Exactly solvable pieces for the SU(3) Heisenberg model on the diamond-decorated tungsten carbide net, J = (1, 1)

SU(3) spins, each with three colours, sit on the infinite tungsten carbide net with every bond replaced by a bonded pair of sites, each joined to both its ends. Its 3D cell has 14 sites (A1, A2, B1 to B12), and B6(−1,0,−1) is B6 shifted by (−1,0,−1) cells. Each cell's 30 bonds form two symmetry classes:
class 1, J₁ = 1: A1–B1, A1–B2, A1–B3, A1–B4, A1–B5, A1–B6(−1,0,−1), A1–B7, A1–B8(−1,0,−1), A1–B9, A1–B10, A1–B11, A1–B12, A2–B1(0,−1,0), A2–B2, A2–B3, A2–B4(1,0,0), A2–B5(0,−1,0), A2–B6, A2–B7(0,−1,1), A2–B8, A2–B9(0,−1,1), A2–B10(0,0,1), A2–B11(1,0,0), A2–B12(0,0,1) (making a connected net)
class 2, J₂ = 1: B1–B5, B2–B3, B4–B11, B6–B8, B7–B9, B10–B12 (making dimers)
H = Σ J Pᵢⱼ counts each bond once, and Pᵢⱼ swaps two sites' colours. Bound the ground-state energy per site, e.

Decimal bounds are rounded outwards (lower ones down, upper ones up). Gaps and percentages come from the printed numbers.

Let pₖ be the mean of ⟨P⟩ over class k. The classes have 12/7 and 3/7 bonds per site, so e = (12/7)p₁ + (3/7)p₂. An operator inequality on a small piece, averaged over its symmetry copies, constrains p₁ and p₂ in any state. Minimizing e under such constraints gives a lower bound. A piece's sites are numbered as listed. The sum C of all swaps within a set equals Σ (column − row) over the boxes of its Young diagram, which has at most three rows, and subsets' diagrams combine by the Littlewood–Richardson rule. Diagrams are given by row lengths, in the order of the C terms.

Single bonds allow −1 ≤ p₁, p₂ ≤ 1, so e ≥ −15/7, with the optimum p = (−1, −1).

Stars.
(a) On the twelve-arm star {A1, B1, B2, B3, B4, B5, B7, B9, B10, B11, B12, B6(−1,0,−1), B8(−1,0,−1)}, P₁₂+P₁₃+P₁₄+P₁₅+P₁₆+P₁₇+P₁₈+P₁₉+P₁,₁₀+P₁,₁₁+P₁,₁₂+P₁,₁₃ = C(1…13) − C(2…13) has minimum −2, at [6,6,1] [6,6] (C = 22, 24), [7,5,1] [7,5] (C = 24, 26), [8,4,1] [8,4] (C = 28, 30) and others, and next −1. Its twelve bonds of class 1 give 12p₁ ≥ −2, which the last optimum's −12 violates.
By p₂ ≥ −1 and (a), e = (3/7)p₂ + (1/7)(12p₁) ≥ −3/7 − 2/7 = −5/7, now at p = (−1/6, −1).

Simplices gain nothing, as p = (−1/6, −1) still satisfies the one inequality kept for these pieces: 2p₁ + p₂ ≥ −3, from equal weights on the triangle {A1, B1, B5}.

Complete multipartite pieces.
(b) On the square {A1, A2, B2, B3} (opposite corners first), P₁₃+P₁₄+P₂₃+P₂₄ = C(1…4) − C(3,4) − C(1,2) has minimum −2, at [2,1,1] [2] [1,1] (C = −2, 1, −1) and [2,2] [2] [2] (C = 0, 1, 1), up to swapping like groups of sites, and next 0, for example at [2,1,1] [1,1] [1,1] (C = −2, −1, −1). Its four bonds of class 1 give 4p₁ ≥ −2, which the last optimum's −2/3 satisfies.
They gain nothing, as p = (−1/6, −1) still satisfies the one inequality kept for these pieces.

Pieces with weighted inner bonds.
(c) On the braced square {B1, B5, A1, A2(0,1,0)}, 3(P₂₃+P₂₄) + P₁₂+P₁₃+P₁₄ = C(1…4) + 2C(2…4) − 3C(3,4) has minimum −5, at [2,1,1] [1³] [1,1] (C = −2, −3, −1) and [2,1,1] [2,1] [2] (C = −2, 0, 1), and next −3, at [2,2] [2,1] [2] (C = 0, 0, 1). Its bonds 1–3, 1–4, 2–3, 2–4 (class 1) and 1–2 (class 2), counted with their weights, give 8p₁ + p₂ ≥ −5, which the last optimum's −7/3 satisfies.
They gain nothing, as p = (−1/6, −1) still satisfies all 11 inequalities kept for these pieces. The others aren't listed here.

Trial states give upper bounds.
A group of n sites, antisymmetrized in n colours, has P = −1 inside. Between groups of n and m sites with s colours in common, ⟨P⟩ = s/(nm).
Colour {A1, B10} with 1,2, {A2, B12(0,0,1)} with 1,3, {B1, B5} with 2,3, {B2, B3} with 2,3, {B4, B11} with 2,3, {B6, B8} with 2,3 and {B7, B9} with 2,3, and repeat in every cell. Then p₁ = (2 × (−1) + 22 × 1/4)/24 = 7/48 and p₂ = (5 × (−1) + 1/4)/6 = −19/24, so e ≤ −5/56 < −0.0892.
Colour {A1, B10, B12} with 1,2,3, {A2, B6, B8} with 1,2,3, {B1, B5} with 1,2, {B2, B3} with 1,2, {B4, B11} with 1,2 and {B7, B9} with 1,2, and repeat in every cell. Then p₁ = (4 × (−1) + 20 × 1/3)/24 = 1/9 and p₂ = −1, so e ≤ −5/21 < −0.2380.
Random colours have e = 5/7, and the second state gains 20/21 on that.

Each row keeps the pieces above it, except in the last column. Gaps run from the exact fractions above to the −5/21 of the second state, relative to that gain.
pieces added | inequalities kept for these pieces (the strongest for each left side) | e ≥ | gap | e ≥ from these and single bonds
single bonds | 4 | −2.1429 | 200% | −2.1429
stars | 3 | −0.7143 | 50% | −0.7143
simplices | 1 | −0.7143 | 50% | −2.1429
complete multipartite pieces | 1 | −0.7143 | 50% | −1.2858
pieces with weighted inner bonds | 11 | −0.7143 | 50% | −1.2858
The last column also rests on:
  for complete multipartite pieces, e = (3/7)p₂ + (3/7)(4p₁) ≥ −3/7 − 6/7 = −9/7
  for pieces with weighted inner bonds, e = (3/14)p₂ + (3/14)(8p₁ + p₂) ≥ −3/14 − 15/14 = −9/7
Of the inequalities kept in all rows together, twelve aren't printed above, as no bound in the table needs them.

So −0.7143 ≤ e ≤ −0.2380. The second state leaves slack 0 in p₂ ≥ −1 and 10/3 in (a). Multiplied by 3/7 and 1/7, that is 0% and 100% of the gap of 10/21. With e ≤ −5/21, single bonds and the lettered inequalities force −0.167 ≤ p₁ ≤ 0.112; p₂ ≤ 0.112.

With unweighted pieces alone, the bound depends on the number of colours as follows:
colours | inequalities that decide | e ≥
2 | 12p₁ ≥ −1 (twelve-arm star); 2p₁ + p₂ ≥ 0 (triangle) | −1/14
3 | p₂ ≥ −1 (bond); 12p₁ ≥ −2 (twelve-arm star) | −5/7
4 | p₂ ≥ −1 (bond); 12p₁ ≥ −3 (twelve-arm star) | −6/7
5 | p₂ ≥ −1 (bond); 12p₁ ≥ −4 (twelve-arm star) | −1
6 | p₂ ≥ −1 (bond); 12p₁ ≥ −5 (twelve-arm star) | −8/7
8 | p₂ ≥ −1 (bond); 12p₁ ≥ −7 (twelve-arm star) | −10/7